An electron in a layer with a magnetic field and Robin walls: Temple and Lehmann bounds

In effective atomic units, H = −½ d²/dz² + 0.03125z² acts in the 1D continuum region 0 < z < 6, with ∂ψ/∂z = ½ψ at z = 0 and ∂ψ/∂z = −0.25ψ at z = 6. A magnetic field B = 0.25 lies in the plane of the walls, and the momentum along them centres its parabola at z = 0. Enclose E, the lowest level.

Bounds, including intermediate ones, are rounded outwards (lower ones down, upper ones up). Gaps and percentages come from the printed numbers.

If E < ρ ≤ E₂, the second level, then (H − E)(H − ρ) ≥ 0. That gives Temple's E ≥ ⟨H⟩ − variance/(ρ − ⟨H⟩) whenever ⟨H⟩ < ρ. Since 0.03125z² ≥ 0, and the second level without it is at least 0.2357, E₂ ≥ 0.2357. For a higher floor, a polynomial with one node whose local energy Hψ/ψ is proved to exceed 0.677 shows that E₂ does too. Rounding down, take ρ = 0.67.

Put z = 6x and write ψ = f(x). On 0 < x < 1,
  Hf = [−f″ + 81x² f]/72.
The measure is dx, and f needs f′(0) = 3f(0) and f′(1) = −(3/2)f(1). The first three basis functions are
  f₁ = 7 + 21x − 18x²,  Hf₁ = 1/2 + (63/8)x² + (189/8)x³ − (81/4)x⁴
  f₂ = 9x² − 7x³,  Hf₂ = −1/4 + (7/12)x + (81/8)x⁴ − (63/8)x⁵
  f₃ = 11x³ − 9x⁴,  Hf₃ = −(11/12)x + (3/2)x² + (99/8)x⁵ − (81/8)x⁶
i, j | ⟨fᵢ, fⱼ⟩ | ⟨fᵢ, Hfⱼ⟩ | ⟨Hfᵢ, Hfⱼ⟩
1, 1 | 674/5 | 33409/560 | 25141/640
1, 2 | 76/5 | 10201/1120 | 13873/1920
2, 2 | 11/5 | 5401/3360 | 134161/95040
1, 3 | 1609/140 | 2477/320 | 564521/84480
2, 3 | 101/56 | 1373/960 | 127519/95040
3, 3 | 43/28 | 607/462 | 1031813/786240

Alone, f₁ has ⟨H⟩ = 33409/75488 ≈ 0.443 and variance 0.09554. Subtracting 0.09554/0.227 ≈ 0.421 gives E ≥ 0.022.
The 2×2 secular equation 5031936ε² − 5456512ε + 993935 = 0 has roots 0.23164 and 0.85275 (rounded up), so E ≤ 0.23164. Lehmann's vector, which maximizes the Temple bound, is near
  f = 2f₁ − 9f₂ = 14 + 42x − 117x² + 63x³,
  Hf = 13/4 − (21/4)x + (63/4)x² + (189/4)x³ − (1053/8)x⁴ + (567/8)x⁵,
with ⟨H⟩ = 45863/190624 ≈ 0.2406 and variance 0.008826. Subtracting 0.008826/0.4294 ≈ 0.0206 gives E ≥ 0.2200.
The 3×3 secular equation ε³ − 2.161158ε² + 1.291566ε − 0.1920633 ≈ 0 has roots 0.22390, 0.68504 and 1.2523 (rounded up), so E ≤ 0.22390. Lehmann's vector is near
  f = 2f₁ − 12f₂ + 3f₃ = 14 + 42x − 144x² + 117x³ − 27x⁴,
  Hf = 4 − (39/4)x + (81/4)x² + (189/4)x³ − 162x⁴ + (1053/8)x⁵ − (243/8)x⁶,
with ⟨H⟩ = 213497/913396 ≈ 0.2337 and variance 0.005886. Subtracting 0.005886/0.4363 ≈ 0.0135 gives E ≥ 0.2202.

More polynomials close the gap, which is given relative to Δ = E₂ − E ≈ 0.455:
functions | Ritz upper | Temple with Ritz's vector | Lehmann lower | gap/Δ | seconds
1 | 0.45 | 0.02 | 0.02 | 0.95 | 0.002
2 | 0.232 | 0.212 | 0.220 | 0.026 | 0.003
3 | 0.2239 | 0.2197 | 0.2204 | 0.0077 | 0.004
4 | 0.22330 | 0.22110 | 0.22249 | 0.0018 | 0.005
6 | 0.222957 | 0.222918 | 0.222927 | 6.6e-5 | 0.008
8 | 0.22295405 | 0.22295381 | 0.22295387 | 4.0e-7 | 0.01
11 | 0.22295404202 | 0.22295404183 | 0.22295404189 | 2.9e-10 | 0.02

The lower bound that each floor gives, with three functions:
floor | ρ | Lehmann
potential's minimum | 0.2357 | 0.07023
local energy | 0.677 | 0.22061
At ρ = 0.67, raising the lower bound from 0.2204 to 0.22295404189 closes 73% of the 3-function gap.

Local-energy bounds on the same level with ∂ψ/∂z = −σψ at z = 6:
σ | lower | upper
0 | 0.22284 | 0.22285
0.2 | 0.22293 | 0.22294
2 | 0.22323 | 0.22324
∞ (ψ = 0) | 0.22347 | 0.22348